Choosing N-representability conditions beyond P, Q and G: 8 electrons in 9 orbitals of the triplet [AlH2][SiH] with its Al–Si bond stretched to 2.70 Å

The triplet AlH₃Si (SMILES [AlH2][SiH]), with its Al–Si bond stretched from 2.36 to 2.70 Å. Its heavy atoms lie in the xy plane. Bond lengths in Å: Al–H3, Al–H4 1.58. We keep 8 electrons in 9 localized ROHF/6-31G orbitals of the triplet, and freeze the other 22. Filled in the mean field: 1 = σ(Al–H3), 2 = σ(Al–H4), 3 = σ(Al–Si). Half filled: 4 = sp(Si), 5 = pz(Si). Empty: 6 = σ*(Al–Si), 7 = p(Al), 8 = σ*(Al–H3), 9 = σ*(Al–H4).

H = Σ h_pq E_pq + ½ Σ (pq|rs)(E_pq E_rs − δ_qr E_ps), where E_pq = a_p†a_q + b_p†b_q, and a and b annihilate up and down electrons. Our bounds are for this finite model, defined by these rounded integrals, with h_pq = h_qp, (pq|rs) = (qp|rs) = (rs|pq) and all others zero. Repulsion integrals under 15 were replaced by their mean field. All energies are in millihartree.
h11 = −2198, h22 = −2198, h33 = −2287, h44 = −1810, h55 = −1746, h66 = −1849, h77 = −1848, h88 = −1664, h99 = −1664, h12 = −68, h13 = −35, h14 = −15, h15 = −15, h16 = −29, h18 = −4, h19 = −70, h23 = −35, h24 = −15, h25 = 15, h26 = −29, h28 = −70, h29 = −4, h34 = 40, h36 = −4, h37 = −8, h38 = −54, h39 = −54, h46 = 115, h47 = 14, h48 = 57, h49 = 57, h58 = 33, h59 = −33, h68 = −37, h69 = −37, h78 = −10, h79 = −10
(11|11) = 528, (11|22) = 245, (11|33) = 198, (11|44) = 151, (11|55) = 146, (11|66) = 225, (11|77) = 278, (11|88) = 457, (11|99) = 262, (22|22) = 528, (22|33) = 198, (22|44) = 151, (22|55) = 146, (22|66) = 225, (22|77) = 278, (22|88) = 262, (22|99) = 457, (33|33) = 406, (33|44) = 307, (33|55) = 316, (33|66) = 336, (33|77) = 238, (33|88) = 217, (33|99) = 217, (44|44) = 364, (44|55) = 310, (44|66) = 269, (44|77) = 179, (44|88) = 166, (44|99) = 166, (55|55) = 348, (55|66) = 266, (55|77) = 170, (55|88) = 162, (55|99) = 162, (66|66) = 313, (66|77) = 249, (66|88) = 237, (66|99) = 237, (77|77) = 314, (77|88) = 279, (77|99) = 279, (88|88) = 431, (88|99) = 271, (99|99) = 431
(17|17) = 22, (18|18) = 114, (19|19) = 16, (27|27) = 22, (28|28) = 16, (29|29) = 114, (34|34) = 48, (35|35) = 48, (36|36) = 63, (45|45) = 27, (46|46) = 34, (67|67) = 18, (68|68) = 15, (69|69) = 15, (78|78) = 22, (79|79) = 22, (89|89) = 20
(11|14) = 21, (11|15) = 19, (11|16) = −15, (11|18) = −103, (11|28) = 35, (11|29) = 28, (11|34) = −29, (11|36) = 37, (11|38) = 27, (11|46) = −39, (11|48) = −26, (11|58) = −25, (11|68) = 21, (11|69) = −26, (11|89) = 32, (22|18) = 28, (22|19) = 35, (22|24) = 21, (22|25) = −19, (22|26) = −15, (22|29) = −103, (22|34) = −29, (22|36) = 37, (22|39) = 27, (22|46) = −39, (22|49) = −26, (22|59) = 25, (22|68) = −26, (22|69) = 21, (22|89) = 32, (33|16) = 22, (33|18) = 25, (33|26) = 22, (33|29) = 25, (33|36) = −52, (33|89) = −23, (44|34) = 47, (44|36) = −42, (44|46) = 32, (44|47) = −23, (44|58) = 20, (44|59) = −20, (44|89) = −16, (55|34) = 28, (55|36) = −59, (55|46) = 22, (55|47) = −16, (55|58) = 23, (55|59) = −23, (55|89) = −18, (66|16) = 16, (66|18) = 24, (66|26) = 16, (66|29) = 24, (66|34) = −17, (66|36) = −19, (77|18) = 28, (77|29) = 28, (77|34) = −29, (77|36) = 36, (77|46) = −39, (88|14) = 16, (88|18) = −90, (88|28) = 24, (88|29) = 26, (88|34) = −29, (88|36) = 35, (88|38) = 19, (88|46) = −38, (88|48) = −20, (88|58) = −23, (88|89) = 25, (99|18) = 26, (99|19) = 24, (99|24) = 16, (99|29) = −90, (99|34) = −29, (99|36) = 35, (99|39) = 19, (99|46) = −38, (99|49) = −20, (99|59) = 23, (99|89) = 25
(16|18) = 16, (17|78) = 20, (26|29) = 16, (27|79) = 20, (34|36) = −18, (34|47) = −15, (35|45) = 20, (35|56) = −16, (36|46) = −21

How cheaply can we bound the energy E of the lowest triplet to within 1.5? The variational 2-RDM (two-electron reduced density matrix) lower bound, or bootstrap, is a semidefinite program. Its unknowns are the one- and two-body moments (expectation values), and it minimizes ⟨H⟩ under conditions that the true state meets. The moments that it finds, the minimizer, need not be those of any state. They can be taken real, and averaged over spin rotations. For an open shell, averaging over rotations makes the program smaller but the bound weaker. We start with the sum rules ⟨N⟩ = 8, ⟨E_pq N⟩ = 8⟨E_pq⟩ and ⟨S²⟩ = 2, and with ⟨O†O⟩ ≥ 0 for every O that removes two electrons (the P condition), adds two (Q) or moves one (G). At each step we try further conditions, going on to larger ones, up to a limit, if none gains much. We shortlist them by their results, and from that list keep the cheapest that meets the target, or else the cheapest that gains at least three quarters as much as the best.

For orbital 1, say, n1 = E11, m1 = 2 − n1, q1 = n1 − 1, S1 is its spin, and z1, s1 and d1 project on zero, single and double occupation. A configuration lists the number of electrons in each orbital. The upper bound comes from a truncated configuration-interaction (CI) trial state, here CISDT (up to three electrons moved from 222110000), at −10310.16. Its main configurations, with their weights rounded down, are 222110000 95.6%, 022110020 0.98%, 202110002 0.98%, 220112000 0.55%, 221110100 0.39%, 221111000 0.36%. We build several such states with the help of full CI, which is affordable here, and pick one with a small error. Full CI also guides the search, by showing how much is left to gain. Numbers are computed in floating point unless they are called proved. Proved bounds are rounded outwards. Unproved energies and gains can be off by 1 in their last digit, as we round them so that they add up. Working uses the printed numbers, an expectation value given without working uses the unrounded moments, and a 0 may be a small number rounded.

Step 1. P, Q and G give −10322.44, which leaves a gap of 12.28. We show a few of the moments, rounded, in units of 10⁻⁴. We mostly pick ones that differ a lot from the trial state's, or that a test below depends on.
moment | meaning | trial state | minimizer
q5 | excess electrons in pz(Si) | 6 | −407
s5 | pz(Si) singly occupied | 9992 | 9538
z3 | σ(Al–Si) empty | 65 | 195
S1·S4 | spin correlation of σ(Al–H3) and sp(Si) | 0 | 80
S1·S5 | spin correlation of σ(Al–H3) and pz(Si) | 1 | 71
S3·S4 | spin correlation of σ(Al–Si) and sp(Si) | −8 | −138
E63² | a pair from σ(Al–Si) to σ*(Al–Si) | −1464 | −2114
Against the trial state, the minimizer changes the terms of H that move no electrons by +32.8. Among the others, it saves most on moving a pair from σ(Al–Si) to σ*(Al–Si) (−4.1), then an electron from σ(Al–Si) to p(Al) (−4.0), then a pair from σ(Al–H3) to σ*(Al–H3) (−3.9).

Erdahl's T1 condition is ⟨O†O + OO†⟩ ≥ 0 for any sum O of products of three annihilators. The three-body terms cancel. T2 is like T1, but for products of a creator followed by two annihilators. The negative eigenvalues of the whole T1 matrix, over spin orbitals, add up to −6867 in those units, with most weight on products of the orbitals 346 (9%), 356 (5%), 148 (3%) and 249 (3%). Those of T2 add up to −27856, led by 3†34 (3%), 3†37 (2%), 7†36 (2%) and 4†36 (2%).

To find the numbered tests, we scan thousands of simple inequalities at the minimizer, and pick a few that it breaks, favouring short ones with a large estimated gain.

(1) An odd number of electrons in sp(Si) leaves a net spin. With Y = q4 and T = 2 S3 + S4, Y + 2Tz is odd, so its square is at least 1, and averaging over rotations gives 3Y² + 4T² ≥ 3.
⟨Y²⟩ = ⟨1 − s4⟩ = 10000 − 9544 = 456
⟨T²⟩ = ⟨3 s3 + ¾ s4 + 4 S3·S4⟩ = 3(51) + ¾(9544) + 4(−138) = 6759
⟨3Y² + 4T² − 3⟩ = 3(456) + 4(6759) − 30000 = −1596, which is impossible. The trial state gives 1039. Mixing in 1596/2635 ≈ 61% of the trial state would repair it, so alone it can close at most that much of the gap.

(2) W = S3·S4 − S3·S7 vanishes unless σ(Al–Si) has an unpaired electron. If only orbital 4 has one too, W ≥ −¾, and if only 7 has, W ≥ −¼. If both have, W is 0 in the quartet and ±½√3 in the doublets. So, rounding down, W ≥ −⅞ s3.
⟨⅞ s3 + S3·S4 − S3·S7⟩ = ⅞(51) + (−138) − 52 ≈ −145, which is impossible. The trial state gives 67. So alone it can close at most 145/212 ≈ 68% of the gap.

(3) While σ(Al–H3) holds one electron, the other orbitals have spin ½ or 3/2, to make 1 in all. Then S1·S = ½(S² + S1² − (S − S1)²) is 1 or −½. So S1·S ≤ s1.
⟨S1·S⟩ = ⟨¾ s1 + S1·S2 + S1·S3 + S1·S4 + S1·S5 + S1·S6 + S1·S7 + S1·S8 + S1·S9⟩ = ¾(79) + 8 + 10 + 80 + 71 + 13 + 45 + 1 + 9 ≈ 296
⟨s1 − S1·S⟩ = 79 − 296 = −217, which is impossible. The trial state gives 6.6.

Braces limit O to some orbitals. Three sets in braces give the orbitals for each of O's three factors. Doublet or quartet limits O to that spin. We can ask that a few orbitals have a positive reduced density matrix, with only the electron numbers and spins that the other orbitals can complete. Its higher moments are new unknowns, shared with any other condition on those orbitals.
A condition's cost is its number of Lagrange multipliers: one for an equation or inequality, and r(r + 1)/2 for each spin block with r rows, which makes 10044 for P, Q and G. Its least eigenvalue is that of its matrix at the current minimizer, in the moments' units, with a row for each distinct product of operators. Its gain is the rise in the bound when we add it and solve again. A density matrix has a row for each allowed state. Higher moments are chosen to make the least eigenvalue as large as possible, even where kept conditions share them.
To search for good orbitals for a type of condition, we estimate the gains of many choices, solve with up to three of the most promising, and list the best. Other candidates may just take the orbitals of a numbered test. In all we solve with 15 conditions, and list 11.
condition | cost | least eigenvalue | gain
(3) alone | 1 | – | 0.34
(1) alone | 1 | – | 0.29
(2) alone | 1 | – | 0.35
(3) for every choice of orbitals | 9 | – | 0.97
density matrix of {3,4} | 15 | −17 | 0.31
quartet T1 on {3,4,5,6,7,9} | 210 | −79 | 0.72
density matrices of {3,4,6}, {3,4,7}, {3,5,6} and {6,8,9} | 420 | −8.6 | 2.97
density matrices of all pairs | 540 | −31 | 1.13
T1 on {3,4,6,7,8} | 875 | −115 | 1.74
quartet T2 on {3,4,5,6,7} | 1275 | −143 | 1.64
quartet T2 on {3,5,6,7,9}†{3,5,6,7}{4,5,6,7} | 1275 | −142 | 1.61
We keep the density matrices of {3,4,6}, {3,4,7}, {3,5,6} and {6,8,9}, and the gap falls to 9.31.

Step 2.
moment | meaning | trial state | minimizer
q5 | excess electrons in pz(Si) | 6 | −297
s5 | pz(Si) singly occupied | 9992 | 9619
z2 | σ(Al–H4) empty | 119 | 185
S2·S4 | spin correlation of σ(Al–H4) and sp(Si) | 0 | 65
E81² | a pair from σ(Al–H3) to σ*(Al–H3) | −1964 | −2258

The negative eigenvalues of T1 add up to −5433, led by 356 (4%), 148 (4%), 249 (4%) and 346 (3%). Those of T2 add up to −21523, led by 8†58 (1%), 9†59 (1%), 3†34 (1%) and 5†18 (1%).

(4) The spin of sp(Si) can couple to σ(Al–H4) only while that holds one electron, and S2·S4 is −¾ in a singlet and ¼ in a triplet. So S2·S4 ≤ ¼ s2.
⟨¼ s2 − S2·S4⟩ = ¼(64) − 65 = −49, which is impossible. The trial state gives 3.1.

(5) While σ(Al–H4) holds one electron, the other orbitals have spin ½ or 3/2, to make 1 in all. Then S2·S = ½(S² + S2² − (S − S2)²) is 1 or −½. So S2·S ≤ s2.
⟨S2·S⟩ = ⟨¾ s2 + S1·S2 + S2·S3 + S2·S4 + S2·S5 + S2·S6 + S2·S7 + S2·S8 + S2·S9⟩ = ¾(64) + 6 + 23 + 65 + 58 + 12 + 21 + 6 + 1 = 240
⟨s2 − S2·S⟩ = 64 − 240 = −176, which is impossible. The trial state gives 6.6.

T2′ extends T2 by letting each of its two squares add its own single annihilators, on any of the same orbitals, to O.
We solve with 27 conditions, and list 12. From a long list like this one we also drop some at random, but never the best of all.
condition | cost | least eigenvalue | gain
(4) alone | 1 | – | 0.03
(5) alone | 1 | – | 0.17
(5) for every choice of orbitals | 9 | – | 0.43
density matrix of {2,4} | 15 | −26 | 0.04
density matrices of {1,4,5}, {2,4,5}, {4,5,8} and {4,5,9} | 420 | −9.3 | 0.73
quartet T2 on {6,8,9}†{2,6,8,9}{5,6,8,9} | 465 | −51 | 0.16
density matrix of {2,4,5,9} | 944 | −2.3 | 0.70
T1 on {1,2,6,7,8,9} | 2695 | −33 | 0.87
T2′ on {2,4,5,9} | 2928 | −98 | 0.51
T2 on {1,2,5,6,8,9}†{1,2}{6,8,9} | 3294 | −57 | 0.63
T1 on {1,2,4,5,7,8,9} | 6958 | −103 | 1.85
quartet T2 on {1,2,4,6,8,9}†{1,3,5,6,8,9}{2,3,5,6,8,9} | 8001 | −63 | 0.94
We keep T1 on {1,2,4,5,7,8,9}, and the gap falls to 7.46.

Step 3.
moment | meaning | trial state | minimizer
d6 | σ*(Al–Si) doubly occupied | 72 | 129
n7 | electrons in p(Al) | 81 | 324
s5 | pz(Si) singly occupied | 9992 | 9771
S6·S7 | spin correlation of σ*(Al–Si) and p(Al) | 0 | 52
E63² | a pair from σ(Al–Si) to σ*(Al–Si) | −1464 | −1855

The negative eigenvalues of T1 add up to −3165, led by 356 (5%), 346 (5%), 168 (4%) and 269 (4%). Those of T2 add up to −14499, led by 3†34 (1%), 6†56 (1%), 6†36 (1%) and 3†36 (1%).

(6) The spin of p(Al) can couple to σ*(Al–Si) only while that holds one electron. So S6·S7 ≤ ¼ s6.
⟨¼ s6 − S6·S7⟩ = ¼(138) − 52 = −17.5, which is impossible. The trial state gives 19.6. So alone it can close at most 17.5/37.1 ≈ 47% of the gap.

We solve with 11 conditions, and list 8.
condition | cost | least eigenvalue | gain
(6) alone | 1 | – | 0.03
density matrix of {6,7} | 15 | −9.6 | 0.03
density matrix of {3,4,6,7} | 944 | −1.6 | 1.36
T1 on {3,4,5,6,7,9} | 2695 | −56 | 0.86
quartet T1 | 3570 | −42 | 0.30
quartet T2 on {1,2,3,6,8,9} | 4095 | −42 | 0.41
T1 on {1,2,3,4,5,6,8,9} | 15792 | −63 | 1.91
T2 on {1,2,3,6,8}†{2,3,6,8}{1,3,4,5,6,8} | 23205 | −68 | 0.74
We keep T1 on {1,2,3,4,5,6,8,9}, and the gap falls to 5.55.

Step 4.
moment | meaning | trial state | minimizer
n7 | electrons in p(Al) | 81 | 285
s5 | pz(Si) singly occupied | 9992 | 9842
S4·S7 | spin correlation of sp(Si) and p(Al) | −25 | −105
E73 | an electron from σ(Al–Si) to p(Al) | 103 | 228
E81² | a pair from σ(Al–H3) to σ*(Al–H3) | −1964 | −2123
Against the trial state, the minimizer changes the terms of H that move no electrons by +16.7. Among the others, it saves most on moving an electron from σ(Al–Si) to p(Al) (−1.8), then a pair from σ(Al–H3) to σ*(Al–H3) (−1.8), then a pair from σ(Al–H4) to σ*(Al–H4) (−1.8).

The negative eigenvalues of T1 add up to −947, led by 346 (13%), 367 (7%), 178 (6%) and 279 (6%). Those of T2 add up to −6522, led by 7†47 (2%), 3†34 (2%), 7†36 (2%) and 4†35 (2%).

We solve with 9 conditions, and list 8.
condition | cost | least eigenvalue | gain
density matrices of all pairs | 540 | −6.0 | 0.04
density matrix of {3,4,6,7} | 944 | −1.4 | 1.18
density matrices of {3,4,6,7} and {6,7,8,9} | 1888 | −1.4 | 1.27
quartet T2 on {1,2,3,4,5,6,8,9}†{1,4,6,8,9}{2,4,6,8,9} | 7260 | −13 | 0.18
T1 on {1,2,3,4,5,6,7,9} | 15792 | −45 | 0.84
T1 on {1,2,4,5,6}{1,2,3,4,6,7}{2,3,4,5,6,7,8,9} | 22551 | −46 | 0.85
all of T1 | 32490 | −47 | 1.46
quartet T2 | 52650 | −30 | 0.74
We keep the density matrix of {3,4,6,7}, and the gap falls to 4.37.

Step 5.
moment | meaning | trial state | minimizer
n7 | electrons in p(Al) | 81 | 247
s4 | sp(Si) singly occupied | 9951 | 9835
s5 | pz(Si) singly occupied | 9992 | 9878
E81² | a pair from σ(Al–H3) to σ*(Al–H3) | −1964 | −2119
E92² | a pair from σ(Al–H4) to σ*(Al–H4) | −1964 | −2119

The negative eigenvalues of T1 add up to −537, led by 178 (12%), 279 (12%), 346 (5%) and 345 (4%). Those of T2 add up to −4574, led by 8†18 (2%), 9†29 (2%), 4†35 (1%) and 8†58 (1%).

A triangle inequality says that the probabilities of an occupation pattern on three spin orbitals and of its opposite have a nonnegative sum.
condition | cost | least eigenvalue | gain
all triangle inequalities | 1632 | 4.5 | 0.00
density matrices of {4,5,7,8} and {4,5,8,9} | 1888 | −0.73 | 0.27
all of T1 | 32490 | −23 | 0.94
quartet T2 | 52650 | −22 | 0.52
We keep all of T1, and the gap falls to 3.43.

Step 6.
moment | meaning | trial state | minimizer
n7 | electrons in p(Al) | 81 | 196
s5 | pz(Si) singly occupied | 9992 | 9900
m1m3 | holes in σ(Al–H3) times holes in σ(Al–Si) | 4 | 173
E81² | a pair from σ(Al–H3) to σ*(Al–H3) | −1964 | −2102
E92² | a pair from σ(Al–H4) to σ*(Al–H4) | −1964 | −2102

The whole T1 matrix has hardly any negative part. The negative eigenvalues of T2 add up to −2473, led by 8†18 (3%), 9†29 (3%), 8†58 (2%) and 9†59 (2%).

condition | cost | least eigenvalue | gain
density matrices of all pairs | 540 | −0.65 | 0.00
density matrices of {1,6,8,9} and {4,5,8,9} | 1888 | −0.37 | 0.28
quartet T1 | 3570 | 0 | 0.00
quartet T2 | 52650 | −13 | 0.31
We keep the density matrices of {1,6,8,9} and {4,5,8,9}, and the gap falls to 3.15.

We stop here, as the program now has too many unknowns.

These six additions cost 58492, and fall short of the target. Leaving out each addition in turn would lose 0.18, 0.00, 0.00, 0.63, 0.89 and 0.28. For comparison, P, Q and G would leave 4.38 with all of T1 at a cost of 32490, or 0.90 with all of T2′ at a cost of 332028.

For the member of the multiplet with Sz = S, which S₊ annihilates, instead of the average over rotations, P, Q and G alone would cost 29151 and leave an energy gap of 5.52.

For the conditions that we kept, the Lagrange multipliers write H as a constant plus terms with nonnegative expectation values (a sum-of-squares certificate, too long to print). Rounding them and the trial state, checking in exact arithmetic and rounding the result outwards proves −10313.31 ≤ E ≤ −10310.15.
Evaluating the certificate in the trial state shows where the remaining gap is, rounded so as to add up: 0.30 in P, 0.11 in Q, 1.24 in G, 0.04 in the density matrices of {3,4,6}, {3,4,7}, {3,5,6} and {6,8,9}, 0.20 in the density matrix of {3,4,6,7}, 1.07 in all of T1 and 0.19 in the density matrices of {1,6,8,9} and {4,5,8,9}. The other conditions have under 0.01 each. Full CI gives −10310.83, so 0.67 of the gap is the trial state's own error.